Model of an ion on sidebands of two modes: bounds on ⟨a†a⟩

A doublet (σz = ±1, σ₊ = σ₋† = |↑⟩⟨↓|) couples to untruncated oscillators a and b. In units of a's quantum,
H = a†a + 1.25b†b + 0.5σz + 0.4(a²σ₊ + a†²σ₋) + 0.6(b†σ₊ + bσ₋).
Enclose ⟨a†a⟩ in the lowest of the states that H connects to |0,0,↓⟩ (no quanta in a, none in b).

Bounds are rounded outwards (lower ones down, upper ones up), and pivots are rounded down. Widths come from the printed numbers.

a²σ₊ annihilates |0,0,↓⟩, and b†σ₊ and a†²σ₋ alternately generate |0,0,↓⟩, |0,1,↑⟩, |2,1,↓⟩, |2,2,↑⟩, |4,2,↓⟩, …. In this chain d(n) = ⟨n|H|n⟩ and β(n) = ⟨n−1|H|n⟩², counting sites from 0.
|2j,j,↓⟩: d(2j) = 2j + 1.25j − 0.5 = 3.25j − 0.5, β(2j) = 0.16(2j)(2j−1).
|2j,j+1,↑⟩: d(2j+1) = 2j + 1.25(j+1) + 0.5 = 3.25j + 1.75, β(2j+1) = 0.36(j+1).
Thus d = −0.5, 1.75, 2.75, 5, 6, 8.25, 9.25, 11.5, … and β = 0, 0.36, 0.32, 0.72, 1.92, 1.08, 4.8, 1.44, ….

The lowest state is a trial state for H + εa†a, whose lowest level therefore obeys E(ε) ≤ E(0) + ε⟨a†a⟩. So E(0) is needed from above, and E(±ε) from below. The state ψ = (200, −52, 9, −1) has Σψ² = 42786 and Σdψ² = −20000 + 4732 + 222.75 + 5 = −15040.25, and the links subtract 2(10400√0.36 + 468√0.32 + 9√0.72) ≥ 13024.7, so ⟨H⟩ ≤ (−15040.25 − 13024.7)/42786 ≤ −0.6559. Its own value of a†a, (162 + 2)/42786 ≈ 0.00383, is no bound.

For ε = 0.05, d(2j) = 3.35j − 0.5 and d(2j+1) = 3.35j + 1.75. For any weight q > 0, a link can lower the energy by at most qψ(n)² + (β/q)ψ(n−1)², by a completed square. So H ≥ diag R, with R(n) = d(n) − q(n) − β(n+1)/q(n+1) and q(0) = 0. The weights q(2j) = 1.25(2j) and q(2j+1) = 1.25(j+1) give
R(2j) = 3.35j − 0.5 − 1.25(2j) − 0.288 = 0.85j − 0.788,
R(2j+1) = 3.35j + 1.75 − 1.25(j+1) − 0.128(2j+1) = 1.844j + 0.372.
Beyond site 3, R(n) ≥ R(4) = 0.912 ≥ x = −0.6559, so there the pivots of H − x, eliminated inwards by p(n) = d(n) − x − β(n+1)/p(n+1), are at least q(n). From q(4) = 5, rounding down:
p(3): 5.7559 − 1.92/5 → 5.3719
p(2): 3.5059 − 0.72/5.3719 → 3.3718
p(1): 2.4059 − 0.32/3.3718 → 2.3109
p(0): 0.1559 − 0.36/2.3109 → 0.0001
All are positive, so E(0.05) ≥ −0.6559.

For ε = −0.05, d(2j) = 3.15j − 0.5 and d(2j+1) = 3.15j + 1.75. The same q gives R(2j) = 0.65j − 0.788 and R(2j+1) = 1.644j + 0.372. Beyond site 3, R(n) ≥ R(4) = 0.512 ≥ x = −0.6563, and from q(4) = 5:
p(3): 5.5563 − 1.92/5 → 5.1723
p(2): 3.3063 − 0.72/5.1723 → 3.167
p(1): 2.4063 − 0.32/3.167 → 2.3052
p(0): 0.1563 − 0.36/2.3052 → 0.0001
So E(−0.05) ≥ −0.6563.

Hence ⟨a†a⟩ ≥ (−0.6559 + 0.6559)/0.05 = 0 (which is trivial) and ⟨a†a⟩ ≤ (−0.6559 + 0.6563)/0.05 = 0.008. With more digits in the energies, and ⟨a†a⟩ ≈ 0.00388 as the scale:
last site kept | ε | lower | upper | width/⟨a†a⟩
1 | ±0.1 | −0.08 | 0.08 | 41
1 | ±0.01 | −0.80 | 0.80 | 412
1 | ±0.001 | −8.0 | 8.0 | 4124
3 | ±0.1 | 0.00346 | 0.00433 | 0.22
3 | ±0.01 | 0.0021 | 0.0057 | 0.93
3 | ±0.001 | −0.014 | 0.022 | 9.3
6 | ±0.1 | 0.00364 | 0.00416 | 0.13
6 | ±0.01 | 0.003854 | 0.003907 | 0.014
6 | ±0.001 | 0.0038773 | 0.0038836 | 0.0016

The curvature −E″(0) ≈ 0.0051 adds about 0.0051|ε| to the width at small ε, while errors in the energies are divided by |ε|. From the row with last site 6 and ε = ±0.001, 0.0038773 ≤ ⟨a†a⟩ ≤ 0.0038836.